Casimir bounds for a Heisenberg magnet in a field on an infinite decorated chain of four sites per cell

Site i has spin sᵢ and spin vector Sᵢ (ħ = 1). H is the sum of h over all shifts of the site numbers by multiples of 4. Enclose the ground-state energy per cell, e₀, for
  h = S₁·S₂ + S₂·S₄ + S₂·S₅ + S₂·S₇ + S₃·S₄ + S₄·S₆ + S₄·S₈ − 5(S₁ᶻ + S₂ᶻ + S₃ᶻ + S₄ᶻ), with all spins 3/2

Bounds are rounded outwards (lower ones down, upper ones up). Percentages come from the rounded numbers as printed.

Giving each term its own lowest eigenvalue, e₀ ≥ −225/4. Larger blocks can do better, and the addition of angular momenta solves some of them. Translates of a term count as the same term.

If the spins of two groups of sites add up to p ≥ q, the scalar product of their spin vectors is at least −q(p + 1). Two groups of sites whose spins add up to p and q have, at total spin S, a scalar product of at least [S(S+1) − p(p+1) − q(q+1)]/2. When a block's field μ equals one of its allowed values of S, S(S+1)/2 − μS is least there. Allowing single bonds to take shares of the field, write h as the sum of the left sides in
  −S₁ᶻ ≥ −3/2
  −S₃ᶻ ≥ −3/2
  S₅·S₂ − 2(S₂ + S₅)ᶻ ≥ (6 − 2·(15/4))/2 − 4 = −19/4
  S₁·S₂ − 2(S₁ + S₂)ᶻ ≥ −19/4
  S₆·S₄ ≥ −(3/2)·(5/2) = −15/4
  S₂·S₄ ≥ −15/4
  S₂·S₇ − (S₂ + S₇)ᶻ ≥ (2 − 2·(15/4))/2 − 1 = −15/4
  S₃·S₄ − 3(S₃ + S₄)ᶻ ≥ (12 − 2·(15/4))/2 − 9 = −27/4
  S₈·S₄ − (S₄ + S₈)ᶻ ≥ −15/4
The shared terms add up: −1 − 1·2 − 1·2 = −5 for S₁ᶻ; −1 − 1 − 1·3 = −5 for S₃ᶻ; −1·2 − 1·2 − 1 = −5 for S₂ᶻ; −1·3 − 1·2 = −5 for S₄ᶻ. So e₀ ≥ −137/4 = −34.25.

Allowing stars (a site with some of its neighbours), write h as the sum of the left sides in
  (5/8)[S₆·S₄ − (S₄ + S₆)ᶻ] ≥ (5/8)[(2 − 2·(15/4))/2 − 1] = −75/32
  (5/8)[S₂·S₄ − (S₂ + S₄)ᶻ] ≥ −75/32
  (1/2)[S₃·S₄ − 2(S₃ + S₄)ᶻ] ≥ (1/2)[(6 − 2·(15/4))/2 − 4] = −19/8
  (1/2)[S₃·S₄ − 3(S₃ + S₄)ᶻ] ≥ (1/2)[(12 − 2·(15/4))/2 − 9] = −27/8
  (5/16)[S₈·S₄ − 2(S₄ + S₈)ᶻ] ≥ (5/16)[(6 − 2·(15/4))/2 − 4] = −95/64
  (1/32)S₆·(S₄ + S₈) ≥ −(1/32)·(3/2)·4 = −3/16
  (1/2)[S₂·(S₁ + S₅) − (5/2)(S₁ + S₂ + S₅)ᶻ] ≥ (1/2)[(35/4 − 15/4 − 12)/2 − 25/4] = −39/8
  (1/2)[S₂·(S₁ + S₇) − (5/2)(S₁ + S₂ + S₇)ᶻ] ≥ −39/8
  (1/2)[S₂·(S₅ + S₇) − (5/2)(S₂ + S₅ + S₇)ᶻ] ≥ −39/8
  (11/32)S₈·(S₄ + S₆ + S₁₀ + S₁₂) ≥ −(11/32)·(3/2)·7 = −231/64
Here 5/8 + 1/32 + 11/32 = 1 for S₄·S₆, S₂·S₄; −5/8 − 5/8 − (1/2)·(5/2) − (1/2)·(5/2) − (1/2)·(5/2) = −5 for S₂ᶻ; −5/8 − 5/8 − (1/2)·2 − (1/2)·3 − (5/16)·4 = −5 for S₄ᶻ; 1/2 + 1/2 = 1 for S₃·S₄, S₁·S₂, S₂·S₅, S₂·S₇; −(1/2)·2 − (1/2)·3 − (1/2)·(5/2) − (1/2)·(5/2) = −5 for S₃ᶻ; 5/16 + (11/32)·2 = 1 for S₄·S₈; −(1/2)·5 − (1/2)·(5/2) − (1/2)·(5/2) = −5 for S₁ᶻ. So e₀ ≥ −971/32 ≥ −30.3438.

Over all pairs of a group with total spin S, Σ Sᵢ·Sⱼ = [S(S+1) − Σ sᵢ(sᵢ+1)]/2. Allowing fully connected groups, write h as the sum of the left sides in
  (1/2)[S₃·S₄ − 2(S₃ + S₄)ᶻ] ≥ −19/8
  (1/2)[S₃·S₄ − 3(S₃ + S₄)ᶻ] ≥ −27/8
  (1/2)[S₂·(S₁ + S₅) − (5/2)(S₁ + S₂ + S₅)ᶻ] ≥ −39/8
  (1/2)[S₂·(S₁ + S₇) − (5/2)(S₁ + S₂ + S₇)ᶻ] ≥ −39/8
  (1/2)[S₂·(S₅ + S₇) − (5/2)(S₂ + S₅ + S₇)ᶻ] ≥ −39/8
  (1/6)[S₄·S₆ + S₄·S₈ + S₆·S₈] ≥ (1/6)(3/4 − 3·(15/4))/2 = −7/8
  (5/6)[S₄·S₆ + S₄·S₈ + S₆·S₈ − (3/2)(S₄ + S₆ + S₈)ᶻ] ≥ (5/6)[(15/4 − 3·(15/4))/2 − 9/4] = −5
Here 1/2 + 1/2 = 1 for S₃·S₄, S₁·S₂, S₂·S₅, S₂·S₇; −(1/2)·2 − (1/2)·3 − (1/2)·(5/2) − (1/2)·(5/2) = −5 for S₃ᶻ; −(1/2)·2 − (1/2)·3 − (5/6)·3 = −5 for S₄ᶻ; −(1/2)·(5/2) − (1/2)·(5/2) − (1/2)·(5/2) − (5/6)·(3/2) = −5 for S₂ᶻ; −(1/2)·5 − (1/2)·(5/2) − (1/2)·(5/2) = −5 for S₁ᶻ; 1/6 + 5/6 = 1 for S₄·S₆, S₄·S₈, S₂·S₄. So e₀ ≥ −105/4 = −26.25. Allowing bipartite blocks (two groups with every bond between them) gains nothing.

For an upper bound, take the state, repeated every four sites, with
  S₄ + S₇ (spin 3) and S₂ coupled to spin 3/2 up, with scalar product −6 and ⟨S₂ᶻ⟩ = −9/10, ⟨S₄ᶻ⟩ = ⟨S₇ᶻ⟩ = 6/5
  S₁ᶻ = 3/2
In a group of sites at its largest spin p, Sᵢ acts as sᵢ/p times the group's spin, and an inner bond gives sᵢsⱼ. The moments follow from a rule: if spins p and q are coupled to total spin S with Sᶻ = S, the first has the mean z component [S(S+1) + p(p+1) − q(q+1)]/(2S + 2). A bond between separate factors of the state gives ⟨Sᵢᶻ⟩⟨Sⱼᶻ⟩. This gives ⟨h⟩ = (3/2)·(−9/10) − 3 + (−9/10)·(3/2) − 3 + (6/5)·(6/5) + (6/5)·(−9/10) + (6/5)·(6/5) − 5·3 = −219/10 = −21.9.

Hence −26.25 ≤ e₀ ≤ −21.9, a gap of 20% of the trial energy's depth below the spectrum's mean (at 0).